Error bounds on the occupation of π₅ in 1-methylpyrrole

1-Methylpyrrole, C₅H₇N, has the SMILES Cn1cccc1, whose order numbers its heavy atoms. Its heavy atoms are held planar, with these (x, y, z) in Å and their images under x → −x: C1 (0, 0.01, 1.88), N2 (0, 0, 0.43), C3 (0, 1.12, −0.37), C4 (0, 0.71, −1.69), C5 (0, −0.71, −1.69), C6 (0, −1.12, −0.37), H on C1 (−0.89, 0.51, 2.27), H on C1 (0, −1.03, 2.24). The other hydrogens lie on the outer bisectors, with C–H = 1.09 Å. π means odd in x. Ĥ is the Coulomb Hamiltonian of 8 π electrons (36 more are frozen) in 7 orbitals: π₁² π₂² π₃² π₄² of Hartree–Fock (RHF) in cc-pVDZ, and the 3 virtual π combinations closest to the STO-3G space. Its rounded integrals define a finite-basis problem, not the continuum one. Energies are in mEh, with totals counted from E(RHF) = −247.857 Eh. The Fock levels are π₁ −630 (36% on C1), π₂ −517, π₃ −328 (33% on N2), π₄ −288, π₅ 292 (31% each on C3 and C6), π₆ 378 and π₇ 635 (49% on H). Percentages are uncertified weights of orbitals on atoms (all H together) and, below, of vectors in excitations i → a of the RHF determinant (only the largest are listed).

ψ is the lowest of 490 ¹A′ states (in Cs), and A is the occupation of π₅, the number of electrons in that orbital. Operators are projected on these states. Enclose ⟨A⟩ in ψ from the means E, a and standard deviations σ, Δ of Ĥ, A in trial states φ: the normalized Møller–Plesset wavefunctions through a given order. A sharp floor under the second level may be used. Bounds are rounded outwards. Widths are taken from the printed bounds; other table entries, intermediate steps and diagnostics use unrounded values.

As an exception, ratios quoted in the text come from the printed numbers. Bounds on sin θ are rounded up, and the worst-case cos θ down.

The one-electron matrix of A has the rounded eigenvalues 0 (×6), 1. Filling the unrounded ones from either end with 4 pairs gives A₋ = 0 ≤ A ≤ A₊ = 2. The determinant is an eigenstate of A, with Δ = 0, and its σ² = 233² is 13% π₃ π₄ → π₅ π₆, 12% π₄² → π₅² and 9.3% π₁² → π₇². The second ¹A′ level (48% π₃ → π₅), rounded down, is β = 262. A verified Cholesky factorization of Ĥ − β plus a rank-one term proves that only ψ lies below it (this step needs the whole matrix, and is not timed below).

Write ψ = φ cos θ + χ sin θ, with χ ⊥ φ. Any admixture of levels above β adds to the spread of φ's energy, so (Temple, Eckart) tan θ ≤ σ/(β − E), which for order 1 is 89.67/(262 + 46.2): at worst, sin θ = 0.2794 and cos θ = 0.9601. If B ⪰ 0 has mean b in φ, Cauchy–Schwarz gives ⟨B⟩ ≥ ⟨ψ|B|φ⟩²/b ≥ (b cos θ − Δ sin θ)²/b for a positive bracket (Weinhold). Here a = 0.024 and Δ = 0.2026. For B = A the bracket is 0.024×0.9601 − 0.2026×0.2794 = −0.034, which adds nothing to A₋. For B = 2 − A the bracket is 1.976×0.9601 − 0.2026×0.2794 = 1.841, so ⟨A⟩ ≤ 2 − 1.841²/1.976 ≈ 0.29.

The same steps for each trial state, with the milliseconds taken to find it, give:
φ | dimension | ms | E | σ | a | Δ | sin θ ≤ | lower | upper
RHF | 1 | <0.1 | 0.0 | 233 | 0.000 | 0 | 0.664 | A₋ | 0.89
order 1 | 91 | 0.3 | −46.2 | 89.7 | 0.024 | 0.203 | 0.280 | A₋ | 0.29
order 2 | 420 | 0.4 | −53.3 | 40.8 | 0.045 | 0.270 | 0.129 | A₋ | 0.15
order 3 | 490 | 0.5 | −54.7 | 19.4 | 0.055 | 0.298 | 0.0613 | 0.024 | 0.099
order 4 | 490 | 0.7 | −55.0 | 9.31 | 0.060 | 0.310 | 0.0294 | 0.043 | 0.081
order 6 | 490 | 0.8 | −55.1 | 2.10 | 0.0633 | 0.318 | 0.00663 | 0.0591 | 0.0677
order 8 | 490 | 1 | −55.1 | 0.458 | 0.0638 | 0.319 | 0.00145 | 0.0629 | 0.0648

The width at order 8 is 3.0% of 0.0639, the distance from RHF's 0 to the uncertified true 0.0639.

Diagonalization (uncertified) gives E₀ = −55.06 and ⟨A⟩ = 0.06394, and locates the slack. For some of the trial states, the table compares the bound on sin θ that an exact E₀ would allow with the true value, and then shows what the error χ is made of and how much it changes ⟨A⟩:
φ | E − E₀ | Eckart's √((E − E₀)/(β − E₀)) | true sin θ | χ | cosine of χ and (A − a)φ | linear term, sin 2θ ⟨χ, Aφ⟩ | ⟨A⟩ − a
order 1 | 8.9 | 0.17 | 0.10 | 88% doubles | 0.65 | 0.028 | 0.040
order 2 | 1.8 | 0.076 | 0.048 | 80% doubles | 0.65 | 0.017 | 0.019
order 3 | 0.39 | 0.035 | 0.022 | 72% doubles | 0.61 | 0.0081 | 0.0086
order 4 | 0.085 | 0.017 | 0.011 | 65% doubles | 0.55 | 0.0036 | 0.0037
order 6 | 0.0042 | 0.0037 | 0.0024 | 53% doubles | 0.40 | 0.00062 | 0.00063

At order 2, the bound on sin θ is 2.7 times the truth: it allows for an error only 317 above E₀, while the root-mean-square excitation is 856.

With order 8's sin θ ≤ 0.00145, other observables are bounded too:
observable | range | RHF | a | Δ | lower | upper
spatial extent, Σr² over the 8 active electrons, about the centre of nuclear charge (in a₀²) | [65.1, 144.8] | 101.039 | 100.846 | 9.16 | 100.819 | 100.873
dipole moment μ_y, Σqy over all charges q, about the centre of nuclear charge (in D) | [−20.8, 20.8] | −0.025 | −0.010 | 4.75 | −0.024 | 0.004

Varying C1–N2 (moving its two sides rigidly), with new orbitals, order 8 gives:
C1–N2 | β − E | σ | sin θ ≤ | range | a | Δ | lower | upper
1.30 Å | 313 | 0.469 | 0.00150 | [0, 2] | 0.0647 | 0.320 | 0.0637 | 0.0657
1.45 Å | 317 | 0.458 | 0.00145 | [0, 2] | 0.0638 | 0.319 | 0.0629 | 0.0648
1.60 Å | 319 | 0.447 | 0.00141 | [0, 2] | 0.0632 | 0.318 | 0.0623 | 0.0642
1.70 Å | 320 | 0.441 | 0.00138 | [0, 2] | 0.0629 | 0.318 | 0.0620 | 0.0638